Which orbitals give the best lower bound from a few operators: 3 electrons in 4 orbitals of H₂N···H···BeH with H1 1.13 Å from N and 1.68 Å from Be

The reacting complex H₂N···H···BeH, with H1 1.13 Å from N and 1.68 Å from Be, in a straight line. We keep 3 electrons in 4 localized ROHF/6-31G orbitals of the doublet, and freeze the other 12. Filled in the mean field: 1 = σ(H1–N). Half filled: 2 = sp(N) − sp(Be). Empty: 3 = p(Be), 4 = σ*(N–H1–Be).

Let a_p and b_p remove an up and a down electron from orbital p, and E_pq = a_p†a_q + b_p†b_q. Then H = Σ h_pq E_pq + ½ Σ (pq|rs) (E_pq E_rs − δ_qr E_ps) is defined by these rounded integrals, with h_pq = h_qp and (pq|rs) = (qp|rs) = (rs|pq). Any others are set to zero. That can drop small repulsion integrals, apart from their mean field, which we add to h. With that and the rounding, this H is only a model of the active space. Energies are in millihartree.
h11 = −1715, h22 = −969, h33 = −656, h44 = −715, h12 = −53, h14 = 86, h24 = −150
(11|11) = 659, (11|22) = 372, (11|33) = 232, (11|44) = 628, (22|22) = 392, (22|33) = 322, (22|44) = 386, (33|33) = 365, (33|44) = 257, (44|44) = 658
(12|12) = 68, (13|13) = 4, (14|14) = 154, (23|23) = 43, (24|24) = 61, (34|34) = 9
(11|12) = 80, (11|14) = −40, (11|24) = 104, (22|12) = −26, (22|14) = −21, (22|24) = −12, (33|12) = −44, (33|14) = −22, (33|24) = −49, (44|12) = 46, (44|14) = −87, (44|24) = 88
(12|14) = 58, (12|24) = 51, (13|23) = −12, (13|34) = 4, (14|24) = 24, (23|34) = −18

E₀ is the lowest energy of this finite-basis H for 3 electrons with total spin 1/2. ⟨H⟩ is linear in the moments γ_pq = ⟨E_pq⟩ and Γ(pq|rs) = ⟨E_pq E_rs⟩ − δ_qr γ_ps, the spin-free one- and two-electron reduced density matrices (RDMs). As H is real, we can take the state to be real, with γ_pq = γ_qp and Γ(pq|rs) = Γ(rs|pq) = Γ(qp|sr). Minimizing ⟨H⟩ over all values of the moments that meet a chosen set of necessary conditions is a semidefinite program, and gives a lower bound (the variational 2-RDM method, or bootstrap).

Our operators are the excitations E_pq, the triplet excitations M_pq = √6 b_p†a_q, the singlet pairs S_pq = b_q a_p + b_p a_q, the triplet pairs T_pq = √6 a_q a_p, the hole pairs S† and T†, and c_p = √2 a_p and c†. The square roots only clear fractions. Averaging a state over all directions of its spin leaves γ and Γ unchanged, so we always do so, for trial states too. Then γ and Γ determine the averages of our operators' products. Normal ordering gives
⟨E_pq†E_rs⟩ = δ_pr γ_qs + Γ(qp|rs)
⟨M_pq†M_rs⟩ = 3δ_pr γ_qs − Γ(qp|rs) − 2Γ(qs|rp)
⟨S_pq†S_rs⟩ = Γ(pr|qs) + Γ(ps|qr)

The N-representability conditions that we impose are:
- Sum rules, two for the number of electrons and one for the total spin: Σ γ_pp = 3, Σ_r Γ(pq|rr) = 2γ_pq and Σ Γ(pq|qp) = 0.
- Box bounds: 0 ≤ γ_pp ≤ 2, 0 ≤ Γ(pp|qq) ≤ 4, and any other γ is within ±1 and Γ within ±2.
- ⟨A†A⟩ ≥ 0 for each single operator A above.
- The square O†O has ⟨O†O⟩ ≥ 0 for every real combination O of the operators in a chosen basis, so that their moment matrix ⟨A†B⟩ is positive semidefinite. It has a block for each type of operator, and the constant 1 counts as type E. Complete blocks give the P (S, T), Q (S†, T†) and G (E, M) conditions.

This H is small enough to diagonalize, so we do that first. To make a trial state, we take the main kets of the exact lowest state, and optimize and round their amplitudes. This trial state, which we don't normalize, gives an upper bound. In its kets, pq creates the singlet pair a_p†b_q† + a_q†b_p†, pp creates a_p†b_p†, and a lone p creates a_p†.
ψ = 100|11 2⟩ − 8|44 2⟩ + 5|24 1⟩ + 4|22 4⟩ + 2|14 2⟩ − |33 1⟩ + |44 1⟩
Its energy is U ≈ −3082.867, and its correlation energy, counted from its first ket, is 18.9. The orbitals hold 1.98, 1.00, 0.00 and 0.02 electrons. By the gap we mean U minus the lower bound, and by a gain or loss a rise or fall of the lower bound. We also solve with complete blocks beforehand, and use that bound and E₀ to judge our progress and decide when to stop.

We start with these operators in the basis:
Complete blocks: S†, T, T†
The bound is then −3479.

A complete block is the same condition in any orbitals, but a few operators are not, and nor are the box bounds. We add up to 16 operators in these orbitals, and then start again in atom-centred orbitals that span the same space. To set that budget, we made a first run in each set of orbitals, not shown here. Each could go past 16 operators while its gap was still large, but had to stop once it had 28 or more. They added 16 and 16 respectively. We took the smallest number, but at least 16. At each step we look for single operators or small groups that would rule out the current minimizer, and shortlist them, mainly by cheap estimates that use ψ. We try each candidate by solving again, and keep the one that raises the bound most per operator. Those that we show or work through are picked afterwards: the winner, and a sample that favours large gains and violations. Choices are made before rounding, and ties or very near ties are broken arbitrarily. Gains, losses and computed bounds follow from the rounded gaps, so a very small gain or loss shows as zero. Moments, matrix entries, weights and other diagnostics are each rounded from unrounded values, so they can disagree in the last digits, or show as zero when small. Numbers are computed in floating point unless they are called proved. Proved bounds are rounded outwards, and the windows between them come from the printed numbers, as do percentages. By the minimizer we mean the optimal moments, taken near their analytic centre if they aren't unique.

The dual solution is a certificate: it writes ⟨H⟩ as the bound plus nonnegative terms, such as weighted squares. A term's slack is its value in ψ, so the slacks add up to the gap and show where the bound, or ψ, falls short. In a tight certificate, an operator's square can therefore have a large weight only if the operator nearly annihilates ψ. A certificate's split into squares isn't unique, so squares that we quote in different places can come from different splits. If a square averages to −v at the minimizer, forcing it up to zero should raise the bound by about kv²/2, where k is its stiffness. A new operator often gains more than that, since it allows other squares too. One extra solve gives the stiffness of every square: 1/k = gᵀ(∇²Φ)⁻¹g, where g is the gradient of that average with respect to the independent moments, and Φ = −μ Σ log det is the interior-point solver's barrier, summed over the blocks and scalar inequalities, at the central path's point with μ = gap/200. These estimates can be a poor guide, so we leave them out of a step's table, or its set of worked examples, if that has an estimate far above the gap.

Step 1. The gap is 396. We try 22 candidates, and show 11.
Terms with most slack, taking at most one from each block: the square of S24† + 0.83 S44† + 0.42 S11† + 0.22 S12† + … with weight 72 has 243.
(a) The minimizer has Γ(24|44) = −1.29 (0.00 in ψ; coefficient 176 in ⟨H⟩, counting every term with this moment), Γ(22|44) = 0.00, Γ(24|42) = 0.00 and Γ(44|44) = 0. For O = S24 + S44,
⟨O†O⟩ = [Γ(22|44) + Γ(24|42)] + 2Γ(44|44) + 4Γ(24|44) = 0.00 + 0.00 − 5.16 = −5.16, against 0.06 in ψ.
Adding S24 and S44 would give the enlarged matrix the lowest eigenvalue −2.6, whose eigenvector's square has stiffness 180, which suggests a gain of 608, except that a gain can't exceed the gap. They gain 201.
(b) The minimizer has Γ(24|24) = −1.38 (0.00 in ψ; coefficient 61 in ⟨H⟩), γ22 = 0.29, γ24 = −0.02 and γ44 = 0.03. For O = E24 + E44 + 0.9 E42,
⟨O†O⟩ = [γ44 + Γ(24|42)] + [γ44 + Γ(44|44)] + 0.81[γ22 + Γ(24|42)] + 2Γ(24|44) + 1.8Γ(24|24) + 1.8[γ24 + Γ(24|44)] = 0.03 + 0.03 + 0.23 − 2.58 − 2.48 − 2.36 = −7.13, against 0.87 in ψ.
Adding E24, E42 and E44 would give eigenvalue −2.5 and stiffness 94, so we expect 294. They gain 220.
Gains from other candidates: E22, E24 and E42 → 84; E24 and E42 → 65; E24 and E44 → 194; M22, M24 and M44 → 214; M22, M42 and M44 → 158; M24 and M42 → 66; M24 and M44 → 194; S22 and S24 → 87; S22, S24 and S44 → 273.
We keep S24 and S44. Since S44 takes an electron from the nearly empty σ*(N–H1–Be), it nearly annihilates ψ, and its square averages to only 0.026 there. The new certificate has S44 in the square of S44 + 0.81 S24, with weight 63.

Step 2. The gap is 195.2. We try 22 candidates, and show 10.
Terms with most slack: the square of S33† + 0.87 S22† − 0.61 S14† + 0.54 S11† + … with weight 13 has 65.
(a) The minimizer has Γ(24|24) = −1.10 (0.00 in ψ; coefficient 61 in ⟨H⟩), Γ(22|22) = 0.06 and Γ(44|44) = 0. For O = S22 + S44,
⟨O†O⟩ = 2Γ(22|22) + 2Γ(44|44) + 4Γ(24|24) = 0.12 + 0.00 − 4.40 = −4.28, against 0.03 in ψ.
Adding S22 would give eigenvalue −2.4 and stiffness 34, so we expect 98. It gains 72.3.
(b) The minimizer has Γ(23|43) = 0.80 (0.00 in ψ; coefficient −36 in ⟨H⟩), γ33 = 0.53, γ44 = 0.03, Γ(22|33) = 0.01, Γ(23|32) = −0.01, Γ(33|44) = 0.04 and Γ(34|43) = −0.03. For O = M34 + 0.7 M23,
⟨O†O⟩ = [3γ44 − 2Γ(33|44) − Γ(34|43)] + 0.49[3γ33 − 2Γ(22|33) − Γ(23|32)] − 4.2Γ(23|43) = 0.04 + 0.77 − 3.36 = −2.55, against 0.06 in ψ.
Adding M23 and M34 would give eigenvalue −1.7 and stiffness 22, so we expect 32. They gain 22.5.
(c) The minimizer has Γ(23|23) = −0.81 (0.00 in ψ; coefficient 43 in ⟨H⟩), Γ(23|34) = 0.58 (0.00 in ψ; coefficient −36 in ⟨H⟩), γ22 = 0.52 and γ24 = 0.01. For O = E34 − 0.9 E23 − 0.8 E32,
⟨O†O⟩ = [γ44 + Γ(34|43)] + 0.81[γ33 + Γ(23|32)] + 0.64[γ22 + Γ(23|32)] − 1.8Γ(23|43) − 1.6[γ24 + Γ(23|34)] + 1.44Γ(23|23) = 0.00 + 0.42 + 0.33 − 1.44 − 0.94 − 1.17 = −2.80, against 0.65 in ψ.
Adding E23, E32 and E34 would give eigenvalue −1.1 and stiffness 210, so we expect 127. They gain 60.7.
Gains from other candidates: E23, E32 and E43 → 31.2; E24 and E33 → 32.3; E24, E33 and E42 → 80.1; E32 and E34 → 31.6; M24 and M33 → 28.3; S12 → 15.5; S33 → 42.1.
We keep S22, which takes a singlet pair from sp(N) − sp(Be). The new certificate has S22 in the square of S24 + 0.49 S44 + 0.35 S22, with weight 73, and its cross terms with S22 supply 50 of the coefficient 61 of Γ(24|24) in ⟨H⟩.

Step 3. The gap is 122.9. We try 22 candidates, and show 9.
Slack in each block or other part of the certificate, leaving out any that rounds to zero: S 5, S† 102, T 4, T† 12.
Terms with most slack: the square of S14† + 0.77 S24† − 0.72 S11† − 0.69 S22† + … with weight 17 has 50; the square of T13† − 0.26 T23† + 0.04 T34† with weight 40 has 11.
(a) The minimizer has Γ(14|14) = −0.36 (−0.16 in ψ; coefficient 154 in ⟨H⟩), Γ(11|11) = 1.72 and Γ(44|44) = 0.00. For O = S44 + 0.2 S11,
⟨O†O⟩ = 2Γ(44|44) + 0.08Γ(11|11) + 0.8Γ(14|14) = 0.000 + 0.138 − 0.288 = −0.150, against 0.057 in ψ.
Adding S11 would give eigenvalue −0.14 and stiffness 480, so we expect 4.7. It gains 10.0.
(b) The minimizer has Γ(34|34) = −0.92 (0.00 in ψ; coefficient 9 in ⟨H⟩), γ33 = 0.16, γ44 = 0.05, Γ(33|44) = 0.05 and Γ(34|43) = −0.05. For O = M34 − 0.9 M43,
⟨O†O⟩ = [3γ44 − 2Γ(33|44) − Γ(34|43)] + 0.81[3γ33 − 2Γ(33|44) − Γ(34|43)] + 5.4Γ(34|34) = 0.10 + 0.35 − 4.97 = −4.52, against 0.05 in ψ.
Adding M34 and M43 would give eigenvalue −2.5 and stiffness 2.6, so we expect 8.1. They gain 6.1.
(c) The minimizer has Γ(33|33) = 0. For O = S33 + S44,
⟨O†O⟩ = 2Γ(33|33) + 2Γ(44|44) + 4Γ(34|34) = 0.00 + 0.00 − 3.68 = −3.68, against 0.03 in ψ.
Adding S33 would give eigenvalue −2.5 and stiffness 16, so we expect 50. It gains 47.3.
Gains from other candidates: E14, E33 and E41 → 19.8; E23 and E34 → 19.2; E34 and E43 → 6.8; M23 and M34 → 18.1; M32, M34 and M43 → 12.0; S14 → 40.8.
We keep S33, which takes a singlet pair from p(Be). Since S33 takes an electron from the nearly empty p(Be), it nearly annihilates ψ, and its square averages to only 0.0004 there. The new certificate has S33 in the square of S33 − 0.32 S24 + 0.31 S22 + 0.12 S44, with weight 26, and its cross terms with S33 supply −34 of the coefficient −36 of Γ(23|43) in ⟨H⟩.

Step 4. The gap is 75.6. We try 22 candidates, and show 8.
Slack by part: single operators 1, S 5, S† 56, T 3, T† 11.
Terms with most slack: the square of S11† − 0.72 S14† + 0.36 S44† + 0.35 S12† + … with weight 86 has 27; the square of T13† − 0.22 T23† + 0.03 T34† with weight 48 has 10.
(a) The minimizer has Γ(14|44) = 0.26 (0.00 in ψ; coefficient −174 in ⟨H⟩), Γ(11|44) = 0.00, Γ(14|41) = 0.00 and Γ(44|44) = 0.00. For O = S14 − S44,
⟨O†O⟩ = [Γ(11|44) + Γ(14|41)] + 2Γ(44|44) − 4Γ(14|44) = 0.00 + 0.00 − 1.04 = −1.04, against 0.02 in ψ.
Adding S14 would give eigenvalue −0.62 and stiffness 110, so we expect 21. It gains 33.8.
(b) The minimizer has γ44 = 0.03. For O = E14 − E44,
⟨O†O⟩ = [γ44 + Γ(14|41)] + [γ44 + Γ(44|44)] − 2Γ(14|44) = 0.03 + 0.03 − 0.52 = −0.46, against 0.044 in ψ.
Adding E14 and E44 would give eigenvalue −0.23 and stiffness 260, so we expect 6.9. They gain 6.5.
(c) The minimizer has Γ(23|34) = 0.32 (0.00 in ψ; coefficient −36 in ⟨H⟩) and Γ(13|34) = −0.22 (0.00 in ψ; coefficient 8 in ⟨H⟩). For A = M24, B = M33 and C = M14,
⟨A†A⟩ = 3γ44 − 2Γ(22|44) − Γ(24|42) = 0.07
⟨A†B⟩ = −2Γ(23|34) − Γ(24|33) = −0.82, ⟨B†B⟩ = 3γ33 − 3Γ(33|33) = 0.37
⟨A†C⟩ = −2Γ(12|44) − Γ(14|42) = 0.40, ⟨B†C⟩ = −2Γ(13|34) − Γ(14|33) = 0.71, ⟨C†C⟩ = 3γ44 − 2Γ(11|44) − Γ(14|41) = 0.10
So O = A + B − 0.9C has ⟨O†O⟩ = −3.1, against 0.05 in ψ.
Adding M14, M24 and M33 would give eigenvalue −1.1 and stiffness 33, so we expect 20. They gain 23.8.
Gains from other candidates: E14, E24 and E41 → 18.0; E14, E41 and E44 → 9.5; M14 and M24 → 6.3; M14, M33 and M42 → 8.4; S12 → 10.1.
We keep S14, which takes a singlet pair from σ(H1–N) and σ*(N–H1–Be).

Step 5. The gap is 41.8. We try 22 candidates, and show 6.
Slack by part: single operators 0.1, S 5.5, S† 21.4, T 6.8, T† 8.0.
The off-diagonal moments that lower the minimizer's energy most, relative to ψ, are Γ(14|14) = −0.41 (−0.16 in ψ; coefficient 154 in ⟨H⟩), Γ(12|24) = −0.39 (−0.08 in ψ; coefficient 102 in ⟨H⟩) and Γ(11|12) = −0.18 (0.00 in ψ; coefficient 160 in ⟨H⟩).
add | lowest eigenvector of the enlarged matrix | eigenvalue −v | eigenvector's square in ψ | k | kv²/2 | gain
E21, E24 | 0.9 E24 + 0.4 E21 | −0.15 | 0.086 | 610 | 6.9 | 8.9
M11, M21 | M11 − 0.2 M21 | −0.10 | 0.11 | 160 | 0.8 | 1.8
M13, M23, M43 | 0.7 M43 + 0.5 M23 − 0.4 M13 | −0.36 | 0.001 | 73 | 4.7 | 5.9
M14, M41 | M14 − 0.2 M41 | −0.11 | 0.11 | 300 | 1.8 | 3.4
M23, M43 | 0.7 M43 + 0.7 M23 | −0.26 | 0.001 | 66 | 2.2 | 4.1
S11 | 0.9 S44 + 0.2 S11 + 0.2 S14 + 0.2 S33 + … | −0.17 | 0.065 | 550 | 7.9 | 13.3
We keep S11, which takes a singlet pair from σ(H1–N). To see why S44 and S11 go together, note that S44|44 2⟩ = S11|11 2⟩. These kets have amplitudes −8 and 100 in ψ, so they cancel in S44 + 0.08 S11. Its square averages to 0.00040 in ψ, against 0.026 for S44 alone. The new certificate has S11 in the square of S44 + 0.74 S24 + 0.27 S22 + 0.14 S11 + …, with weight 113, and its cross terms with S11 supply 61 of the coefficient 154 of Γ(14|14) in ⟨H⟩.

Step 6. The gap is 28.46. We try 22 candidates, and show 7.
add | eigenvector | −v | in ψ | k | kv²/2 | gain
E13, E43 | 0.7 E43 + 0.7 E13 | −0.069 | 0.0002 | 470 | 1.1 | 1.25
E14, E33 | 0.8 E14 + 0.6 E33 | −0.014 | 0.0090 | 540 | 0.05 | 0.04
E21, E24 | 0.9 E24 + 0.4 E21 | −0.16 | 0.089 | 820 | 10 | 11.97
M12, M22 | M12 − 0.2 M22 | −0.11 | 0.14 | 430 | 2.6 | 2.52
M14, M24, M33 | 0.7 M33 + 0.6 M24 − 0.4 M14 | −0.44 | 0.012 | 66 | 6.4 | 5.87
M24, M33 | 0.7 M33 + 0.7 M24 | −0.34 | 0.010 | 64 | 3.7 | 5.11
S12 | 0.6 S22 + 0.5 S24 + 0.4 S12 + 0.4 S44 + … | −0.32 | 0.16 | 200 | 10 | 11.11
We keep S12, which takes a singlet pair from σ(H1–N) and sp(N) − sp(Be). Note that S24|24 1⟩ = −2 S12|11 2⟩ and S24|14 2⟩ = S12|11 2⟩. In ψ, |24 1⟩, |14 2⟩ and |11 2⟩ have amplitudes 5, 2 and 100, so they cancel in S24 + 0.08 S12. Its square averages to 0.0071 in ψ, against 0.014 for S24 alone. The new certificate has S12 in the square of S24 + 0.47 S22 + 0.36 S44 + 0.18 S12 + …, with weight 106, and its cross terms with S12 supply 37 of the coefficient 102 of Γ(12|24) in ⟨H⟩.

In tables, O combines the new operators, and perhaps some already in the basis, so that its square has a negative average at the minimizer.

Steps 7 to 11, showing only what we keep:
step | gap | add | O | ⟨O†O⟩ | in ψ | gain
7 | 17.35 | S13, S34 | S13 + S34 | −0.59 | <0.001 | 9.96
8 | 7.39 | S23 | S23 − S34 | −0.087 | 0 | 1.08
9 | 6.31 | M14, M21, M22, M41 | M14 − 0.1 M22 − 0.1 M41 − 0.04 M21 | −0.023 | 0.011 | 3.90
10 | 2.410 | M42 | M14 − 0.08 M41 − 0.07 M22 − 0.04 M21 − 0.03 M42 | −0.0024 | 0.0026 | 0.230
11 | 2.180 | M11 | M11 − 0.04 M21 | −0.0041 | 0.017 | 0.142

With 16 operators added, the bound is −3084.905 and the gap is 2.038.

The sum-of-squares certificate for the conditions that we chose, rounded to rational numbers and verified in exact arithmetic, proves E₀ ≥ −3084.906. These are some of its main squares:
weight | operator | slack
261 | M14 − 0.08 M41 + 0.08 M11 − 0.07 M22 + … | 0.40
66 | S12† + 0.81 S14† + 0.81 S11† + 0.15 S24† + … | 0.11
17 | S11† + 0.77 S22† − 0.57 S14† + 0.1 S24† + … | 0.03
Note that M14|44 2⟩ = −M41|11 2⟩. These kets have amplitudes −8 and 100 in ψ, so they cancel in M14 − 0.08 M41. Its square averages to 0.012 in ψ, against 0.050 for M14 alone.

With the trial state, we have proved −3084.906 ≤ E₀ ≤ −3082.867, a window of 2.039, or 11% of ψ's correlation energy. Our earlier diagonalization gave E₀ ≈ −3083.092, so the lower bound is off by 1.814 and the upper by 0.225.

Now take atom-centred orbitals. In terms of the first set of orbitals χ, they are:
1 = s(H1) ≈ 0.64χ1 − 0.14χ2 − 0.76χ4
2 = sp(N→H1) ≈ 0.73χ1 + 0.43χ2 + 0.53χ4
3 = sp(Be) ≈ 0.26χ1 − 0.89χ2 + 0.37χ4
4 = p(Be) ≈ χ3
The integrals are rounded afresh, so E₀ may change a little:
h11 = −1230, h22 = −1329, h33 = −839, h44 = −655, h12 = −414, h13 = −252, h23 = 22
(11|11) = 935, (11|22) = 508, (11|33) = 376, (11|44) = 267, (22|22) = 847, (22|33) = 242, (22|44) = 189, (33|33) = 444, (33|44) = 356, (44|44) = 365
(12|12) = 13, (13|13) = 9, (14|14) = 2, (23|23) = 2, (34|34) = 54
(11|12) = 13, (11|13) = −14, (11|23) = 5, (22|12) = −12, (22|13) = −13, (22|23) = 23, (33|13) = 7, (33|23) = 2
(12|13) = −2, (12|23) = −2

As before, we first diagonalize H, solve with complete blocks, and make a trial state:
ψ = 50|22 3⟩ + 41|12 3⟩ + 28|11 3⟩ − 24|11 2⟩ + 24|22 1⟩ − 19|33 2⟩ − 13|13 2⟩ − 11|33 1⟩ + |44 2⟩
Its energy is U ≈ −3082.789, and its correlation energy, counted from the determinant of its most occupied natural orbitals, is 19.1. The orbitals hold 0.84, 1.22, 0.93 and 0.00 electrons, each rounded separately.

With the same starting basis, the bound is −3370.2.

Step 1. The gap is 287.4. We try 22 candidates, and show 10.
Off the diagonal, the energy is lowered most by γ13 = 0.58 (0.45 in ψ; coefficient −504 in ⟨H⟩), Γ(34|34) = −0.53 (0.00 in ψ; coefficient 54 in ⟨H⟩), Γ(22|23) = −0.47 (0.03 in ψ; coefficient 46 in ⟨H⟩) and γ23 = −0.31 (−0.01 in ψ; coefficient 44 in ⟨H⟩).
add | eigenvector | −v | in ψ | k | kv²/2 | gain
E11, E13 | 0.7 E13 − 0.7 E11 | −0.58 | 0.31 | 120 | 20 | 12.5
E12, E21, E22 | 0.7 E21 − 0.6 E22 + 0.3 E12 | −1.2 | 0.15 | 180 | 130 | 116.7
E21, E22 | 0.8 E21 − 0.6 E22 | −1.0 | 0.08 | 420 | 210 | 108.0
E22, E33 | 0.7 E33 − 0.7 E22 | −0.36 | 0.34 | 430 | 28 | 22.2
M34, M41, M42 | 0.7 M41 − 0.6 M42 + 0.5 M34 | −3.4 | 0.41 | 8.3 | 48 | 67.5
M41, M42, M43 | 0.7 M41 − 0.6 M42 − 0.4 M43 | −3.6 | 0.08 | 23 | 149 | 75.4
S11, S12, S22 | 0.7 S12 − 0.6 S22 − 0.4 S11 | −2.0 | 0.05 | 76 | 152 | 172.9
S12, S22 | 0.7 S12 − 0.7 S22 | −1.7 | 0.06 | 170 | 246 | 123.8
S13, S44 | 0.7 S44 − 0.7 S13 | −1.0 | 0.27 | 48 | 24 | 9.7
c1, c2, c3 | 0.7 c1 − 0.5 c2 − 0.5 c3 | −0.35 | 0.035 | 2600 | 159 | 101.2
We keep S12 and S22. The operator S22 − 1.2 S12 takes an electron from the antibonding combination of sp(N→H1) and s(H1), φ2 − 1.2φ1 (where φ_p is orbital p), which holds only 0.17 electrons. So its square averages to only 0.14 in ψ, against 1.3 for S22 alone. The new certificate has S22 in the square of S22 − 0.85 S12, with weight 58.

Step 2. The gap is 163.6. We try 22 candidates, and show 8.
Slack by part: box bounds 30, single operators 30, S 9, S† 69, T 11, T† 15.
Off the diagonal, the energy is lowered most by Γ(34|34) = −0.94 (0.00 in ψ; coefficient 54 in ⟨H⟩), γ13 = 0.51 (0.45 in ψ; coefficient −504 in ⟨H⟩) and Γ(22|23) = −0.23 (0.03 in ψ; coefficient 46 in ⟨H⟩).
add | eigenvector | −v | in ψ | k | kv²/2 | gain
E11, E12 | 0.8 E11 − 0.6 E12 | −0.28 | 0.14 | 250 | 10 | 13.8
E34, E43 | 0.8 E34 + 0.6 E43 | −0.47 | 0.37 | 550 | 61 | 23.3
M14, M34, M43 | 0.6 M14 + 0.6 M43 − 0.5 M34 | −3.2 | 1.0 | 41 | 210 | 43.6
M34, M41, M43 | 0.6 M34 − 0.5 M43 + 0.5 M41 | −3.6 | 0.78 | 42 | 272 | 39.7
M34, M43 | 0.8 M34 − 0.6 M43 | −1.4 | 1.1 | 61 | 60 | 23.1
S11 | 0.8 S11 − 0.6 S12 + 0.2 S22 | −0.81 | 0.068 | 69 | 23 | 49.1
S13, S33, S44 | 0.7 S44 + 0.5 S33 − 0.4 S13 − 0.07 S22 + … | −2.4 | 0.01 | 110 | 317 | 55.4
S44 | 0.7 S44 + 0.5 S12 − 0.5 S22 | −1.4 | 0.03 | 4.5 | 4.4 | 3.4
We keep S11, which takes a singlet pair from s(H1). The operator S11 − 0.8 S12 takes an electron from the antibonding combination of s(H1) and sp(N→H1), φ1 − 0.8φ2, which holds only 0.17 electrons. So its square averages to only 0.17 in ψ, against 0.56 for S11 alone. The new certificate has S11 in the square of S11 − 0.47 S12 + 0.06 S22, with weight 85.

Step 3. The gap is 114.5. We try 22 candidates, and show 7.
Off the diagonal, the energy is lowered most by γ13 = 0.60 (0.45 in ψ; coefficient −504 in ⟨H⟩), Γ(34|34) = −1.03 (0.00 in ψ; coefficient 54 in ⟨H⟩), Γ(11|13) = 0.64 (0.20 in ψ; coefficient −28 in ⟨H⟩) and Γ(22|23) = −0.10 (0.03 in ψ; coefficient 46 in ⟨H⟩).
add | O | ⟨O†O⟩ | in ψ | gain
E11, E12, E13 | E11 − 0.9 E13 − 0.5 E12 | −1.3 | 0.15 | 19.7
E34, E43 | E34 + 0.7 E43 | −0.86 | 0.45 | 29.0
M34, M41, M43 | M34 + 0.8 M41 − 0.8 M43 | −8.6 | 1.7 | 43.4
M34, M43 | M34 − 0.7 M43 | −2.6 | 1.4 | 29.8
S13 | S11 − 0.9 S13 | −1.8 | 0.30 | 48.5
S13, S33, S44 | S44 + 0.7 S33 − 0.6 S13 | −4.5 | 0.03 | 95.0
c1, c2, c3 | c1 − 0.7 c2 − 0.7 c3 | −0.22 | 0.073 | 8.6
We keep S13, which takes a singlet pair from s(H1) and sp(Be). The new certificate has S13 in the square of S11 − 0.8 S13 − 0.58 S22 + 0.15 S12, with weight 48.

Steps 4 to 12, showing only what we keep:
step | gap | add | O | ⟨O†O⟩ | in ψ | gain
4 | 66.0 | M34, M43 | M34 − 0.7 M43 | −2.2 | 1.4 | 25.6
5 | 40.4 | S23 | S23 − 0.9 S12 + 0.7 S22 | −1.6 | 0.11 | 9.5
6 | 30.9 | S33 | S33 − 0.7 S23 | −0.35 | 0.020 | 7.9
7 | 23.02 | S44 | S44 + 0.9 S11 | −3.1 | 0.44 | 15.19
8 | 7.83 | M11, M12, M13 | M11 − 0.9 M12 − 0.6 M13 | −0.088 | 0.041 | 1.49
9 | 6.34 | M33 | M11 − 0.8 M12 − 0.5 M13 + 0.1 M33 | −0.018 | 0.025 | 0.86
10 | 5.48 | M21 | M11 − 0.6 M12 + 0.4 M21 − 0.34 M13 + 0.17 M33 | −0.017 | 0.034 | 1.14
11 | 4.34 | M22 | M21 + 0.84 M11 − 0.6 M12 − 0.45 M22 + 0.3 M33 | −0.013 | 0.036 | 0.45
12 | 3.89 | M23 | M21 − 0.65 M23 − 0.5 M22 − 0.2 M13 | −0.012 | 0.014 | 0.91

With 16 operators added, the bound is −3085.773 and the gap is 2.984.

The sum-of-squares certificate for the conditions that we chose, rounded to rational numbers and verified in exact arithmetic, proves E₀ ≥ −3085.774. These are some of its main squares:
weight | operator | slack
138 | S11 − 0.49 S22 − 0.48 S13 − 0.22 S23 + … | 0.06
90 | S12 − 0.87 S22 − 0.26 S23 − 0.2 S13 + … | 0.30
86 | M21 + 0.76 M11 − 0.56 M12 − 0.46 M22 + … | 1.02

With the trial state, we have proved −3085.774 ≤ E₀ ≤ −3082.789, a window of 2.985, or 16% of ψ's correlation energy. Our earlier diagonalization gave E₀ ≈ −3082.899, so the lower bound is off by 2.875 and the upper by 0.110.

Each set of orbitals has its own trial state, and complete blocks would leave them gaps of 1.150 and 1.027. So to compare them, we give how far each gap is above that:
operators added, at most | localized orbitals | atom-centred orbitals
0 | 395 | 286.4
3 | 121.7 | 113.5
6 | 27.31 | 39.4
10 | 5.16 | 6.80
13 | 5.16 | 4.45
16 | 0.888 | 1.957